24 spin-polarized electrons on Haldane's sphere at 2l = 48 with V₃ repulsion

N = 24 spin-polarized electrons share the 49 orbitals of one Landau level on a sphere, a finite shell with l = 24. That is the value 2l = (9/4) N − 6 of Jain's ν = 4/9 state. With n_m the number of pairs of angular momentum 2l − m (m odd), and Haldane's pseudopotentials V_m as coefficients,
H = n₃.
Bound the ground-state energy E.

Bounds are rounded outwards (lower ones down, upper ones up). Gaps come from the printed numbers.

The 24 numbers n_m ≥ 0 sum to 276. Spread evenly over the pair states they give 21.36, the mean energy of all 6.3×10¹³ states. The occupations 1100000000011111111111110000000000000011111111100 of the L_z orbitals give E ≤ 14.03. An unrestricted determinant (0.5 s) gives E ≤ 13.83. Gaps to the best upper bound are given as shares of the 7.53 gained below that mean.

Minimizing ⟨H⟩ over mean n_m, under conditions that every state obeys, bounds E from below. The rank-k density multipole has the square G_k = 24 + 2 Σ R_k(m) n_m ≥ 0, where the 6j symbol in R_k(m) = 49(−1)^m{24 24 48−m; 24 24 k} makes it a polynomial in x = (48 − m)(49 − m)/1200 − 1: R₁ = x, R₂ = (1200 x² + x − 400)/799.
The G_k with k ≤ 48 leave the bound at the trivial 0. So does the full linear program (3 s), which leaves a gap of 184%.

For cubic O, O†O + OO† has no three-body part, so it constrains the n_m too. Its positivity for O = a†a†a† (T1: 67 blocks up to 8×8, 0.2 s) gives 4.39 (gap 125%). Adding O = a†a†a (T2: 71 blocks up to 24×24, 1 s) gives 8.43 (gap 72%). In all, 8.43 ≤ E ≤ 13.83, with the lower bound from the run with T2, whose own certificate isn't printed.

The mean n_m for m ≤ 19 at each optimum, and the structure factor from all the unrounded n_m (uncertified):
m | x | spread evenly | linear program | + T1, T2 | best trial
1 | 0.88 | 22.30 | 21.14 | 19.78 | 21.26
3 | 0.73 | 21.36 | 0 | 8.43 | 13.83
5 | 0.58 | 20.42 | 33.97 | 30.16 | 19.41
7 | 0.44 | 19.48 | 27.03 | 16.40 | 20.17
9 | 0.30 | 18.54 | 17.49 | 27.36 | 22.74
11 | 0.17 | 17.60 | 31.87 | 20.63 | 21.42
13 | 0.05 | 16.66 | 12.21 | 12.94 | 18.13
15 | −0.07 | 15.72 | 3.37 | 15.75 | 16.27
17 | −0.17 | 14.79 | 12.36 | 15.17 | 14.33
19 | −0.28 | 13.85 | 13.87 | 10.27 | 12.04
G_k/24 for k = 1, …, 12, linear program: 0, 0, 0, 0, 1.82, 1.98, 0, 0.35, 0, 0, 0, 0.
+ T1, T2: 0.01, 0.05, 0.13, 0.29, 1.56, 0.90, 0.57, 0.43, 0.33, 0.27, 0.30, 0.41.
Best trial: 0.05, 0.11, 0.29, 0.74, 1.38, 0.41, 0.39, 0.40, 0.42, 0.45, 0.49, 0.54.

Adding ⟨H⟩ ≤ 13.83 and extremizing each quantity proves that every ground state has 15.00 ≤ ⟨n₁⟩ ≤ 25.89, 0.77 ≤ ⟨G₅⟩ ≤ 58.44 and G₁ ≤ 36.0. As L(L + 1) = 600 G₁, its angular momentum is L ≤ 146, out of a possible 300.